Quantum Max Cut on a tree with 13 vertices

On 13 qubits, hᵢⱼ = (1 − SWAPᵢⱼ)/2 projects on a singlet. Bound the top eigenvalue λ of Σ hᵢⱼ over the 12 edges 1–2, 2–3, 2–12, 3–4, 4–5, 5–6, 7–8, 8–9, 9–10, 9–11, 11–12, 12–13.

Bounds are rounded outwards (lower ones down, upper ones up). Percentages come from the printed bounds, and the share of λ that the matching achieves is rounded down.

Any state's score bounds λ from below. A maximum cut, {1,3,5,7,9,12} | {2,4,6,8,10,11,13}, takes every edge, and scores 12/2 as a product state. Singlets on the matching 1–2, 3–4, 5–6, 7–8, 9–11, 12–13 leave 1/4 on the other edges, and score 6 + 6/4 = 7.5.

From above, a star of d edges has Σh ≤ (d+1)/2, so the positive parts of 2⟨h⟩ − 1 form a fractional matching. Its dual, yᵢ + yⱼ ≥ 1 with y = 1 on {1,3,5,7,9,12} (0 elsewhere), gives λ ≤ (12 + 6)/2 = 9.

Squares of Hermitian operators are nonnegative, and expand by h² = h and {hᵢⱼ, hᵢₖ} = (hᵢⱼ + hᵢₖ − hⱼₖ)/2.
  (8 − 6h₁,₂ − 3h₂,₃ − 2h₂,₁₂)² = 64 − 45h₁,₂ − 27h₂,₃ − 19h₂,₁₂ − 9h₁,₃ − 6h₁,₁₂ − 3h₃,₁₂, weight 20
  (5 − 2h₂,₃ − 4h₃,₄)² = 25 − 12h₂,₃ − 20h₃,₄ − 4h₂,₄, weight 30
  (4 − 3h₃,₄ − 2h₄,₅)² = 16 − 12h₃,₄ − 9h₄,₅ − 3h₃,₅, weight 25
  (4 − 2h₄,₅ − 3h₅,₆)² = 16 − 9h₄,₅ − 12h₅,₆ − 3h₄,₆, weight 75
  (5 − 4h₇,₈ − 2h₈,₉)² = 25 − 20h₇,₈ − 12h₈,₉ − 4h₇,₉, weight 45
  (5 − h₈,₉ − 3(h₉,₁₀ + h₉,₁₁))² = 25 − 6h₈,₉ − 15(h₉,₁₀ + h₉,₁₁) − 1.5(h₈,₁₀ + h₈,₁₁) − 4.5h₁₀,₁₁, weight 60
  (7 − 2h₂,₁₂ − 4(h₁₁,₁₂ + h₁₂,₁₃))² = 49 − 16h₂,₁₂ − 28(h₁₁,₁₂ + h₁₂,₁₃) − 4(h₂,₁₁ + h₂,₁₃) − 8h₁₁,₁₃, weight 32
The weighted sum is ≥ 0, with constant 20×64 + 30×25 + 25×16 + 75×16 + 45×25 + 60×25 + 32×49 = 7823. Dropping non-edges, each coefficient of −h should reach 900:
  1–2: 20×45 = 900
  2–3: 20×27 + 30×12 = 900
  2–12: 20×19 + 32×16 = 892, short by 8
  3–4: 30×20 + 25×12 = 900
  4–5: 25×9 + 75×9 = 900
  5–6: 75×12 = 900
  7–8: 45×20 = 900
  8–9: 45×12 + 60×6 = 900
  9–10: 60×15 = 900
  9–11: 60×15 = 900
  11–12: 32×28 = 896, short by 4
  12–13: 32×28 = 896, short by 4
Since h ≤ 1, λ ≤ (7823 + 16)/900 = 8.71.

Diagonalization certifies 8.3806 ≤ λ ≤ 8.3807. Measured from the lower end, the stars are 7.4% off and these squares 3.9%. At level k of a hierarchy, a semidefinite program finds the best sum of squares of degree-k polynomials in Paulis or swaps:
  Pauli level 1 (78 moments): λ ≤ 12.0001, 43% off
  swap level 1 (2223 moments, 3 s): λ ≤ 8.4261, 0.54% off
  Pauli level 2 (2223 moments, 4 s): λ ≤ 8.3924, 0.14% off

Uncertified ⟨h⟩ at swap level 1 (in brackets, the top eigenstate): 0.85 (0.87) on 1–2, 0.53 (0.51) on 2–3, 0.49 (0.47) on 2–12, 0.86 (0.86) on 3–4, 0.54 (0.53) on 4–5, 0.90 (0.92) on 5–6, 0.93 (0.94) on 7–8, 0.49 (0.48) on 8–9, 0.78 (0.79) on 9–10, 0.64 (0.61) on 9–11, 0.64 (0.62) on 11–12, 0.78 (0.79) on 12–13. The relaxation puts 4.013 on the 10 pairs within {7…11}, where a total spin ≥ 1/2 allows (5 − 1)(5 + 3)/8 = 4. That constraint alone gives 8.4246, closing 3% of the gap.

By the printed squares alone, the matching achieves 7.5/8.71 ≥ 86.1% of λ.